A ring of 13 squares around 1/3 of a flux quantum

· A · · ·
B C D E F
G ○ ○ ○ H
I J K L M

A flux f = 1/3 threads the hole ○, and the lettered unit squares are field-free, with Neumann walls. Bound the lowest eigenvalue λ₁ of the continuum magnetic Laplacian.

Bounds, including those on the difference between two levels, are rounded outwards (lower ones down, upper ones up). Gaps and that difference come from the printed bounds.

For an upper bound, let ψ have constant modulus, and let its phase change only across the strips from the hole to the outside: D, E, G, H, J, K and L of length 1; AC of length 2. They add like resistors, to Σ1/length = 15/2, so λ₁ ≤ (2π/3)²/(13×15/2) ≤ 0.0450.

From below, split ψ into its means on the squares and a remainder, which costs at least π². That gives 1/λ₁ ≤ 1/a + 1/π², where a is the lowest level of the squares' graph Laplacian, with the phase 2π/3 on IJ. Less 0.0278, that matrix has these Gaussian pivots:

square | neighbours | diagonal | pivot
A | C | 0.9722 | 0.972
B | C G | 1.9722 | 1.972
C | A B D | 2.9722 | 1.437
D | C E | 1.9722 | 1.276
E | D F | 1.9722 | 1.189
F | E H | 1.9722 | 1.131
G | B I | 1.9722 | 1.076
H | F M | 1.9722 | 1.049
I | G J | 1.9722 | 1.008
J | I K | 1.9722 | 0.980
K | J L | 1.9722 | 0.952
L | K M | 1.9722 | 0.922
M | H L | 1.9722 | 0.0012

All 13 are positive, so a > 0.0278 and λ₁ ≥ 0.0277. On Crouzeix–Raviart triangles of diameter h:

h | edges | Liu's bound | linear Ritz | gap/Ritz | time
1 | 91 | 0.0304 | 0.0367 | 17% | 10 ms
1/2 | 338 | 0.0320 | 0.0346 | 7.5% | 20 ms
1/4 | 1300 | 0.03270 | 0.03370 | 3.0% | 40 ms
1/8 | 5096 | 0.03298 | 0.03338 | 1.2% | 0.2 s

Given Liu's bound on a higher level, Lehmann–Goerisch with quartic elements encloses two.

f | graph bound | given | λ₁ | λ₂ | strips' bound
1/12 | 0.00174 | λ₃ ≥ 0.346 | 0.002087 to 0.002088 | 0.2421 to 0.2422 | π²/3510 ≤ 0.00282
1/6 | 0.00700 | λ₃ ≥ 0.393 | 0.008340 to 0.008342 | 0.2037 to 0.2039 | 2π²/1755 ≤ 0.0113
1/4 | 0.0156 | λ₃ ≥ 0.444 | 0.01872 to 0.01873 | 0.1667 to 0.1668 | π²/390 ≤ 0.0254
1/3 | 0.0277 | λ₃ ≥ 0.495 | 0.03317 to 0.03318 | 0.1327 to 0.1328 | 8π²/1755 ≤ 0.0450
5/12 | 0.0430 | λ₃ ≥ 0.542 | 0.05140 to 0.05141 | 0.1027 to 0.1028 | 5π²/702 ≤ 0.0703
1/2 | 0.0571 | λ₃ ≥ 0.565 | 0.06813 to 0.06815 | 0.08208 to 0.08210 | 2π²/195 ≤ 0.102

At f = 1/2 they avoid crossing by 0.0139 to 0.0140, and the lower quartic state has these probabilities, in percent and uncertified:

   · 15.8    ·    ·    ·
13.8 14.5 12.7  9.1  6.1
10.8    ○    ○    ○  3.1
 7.7  4.3  1.1  0.1  0.9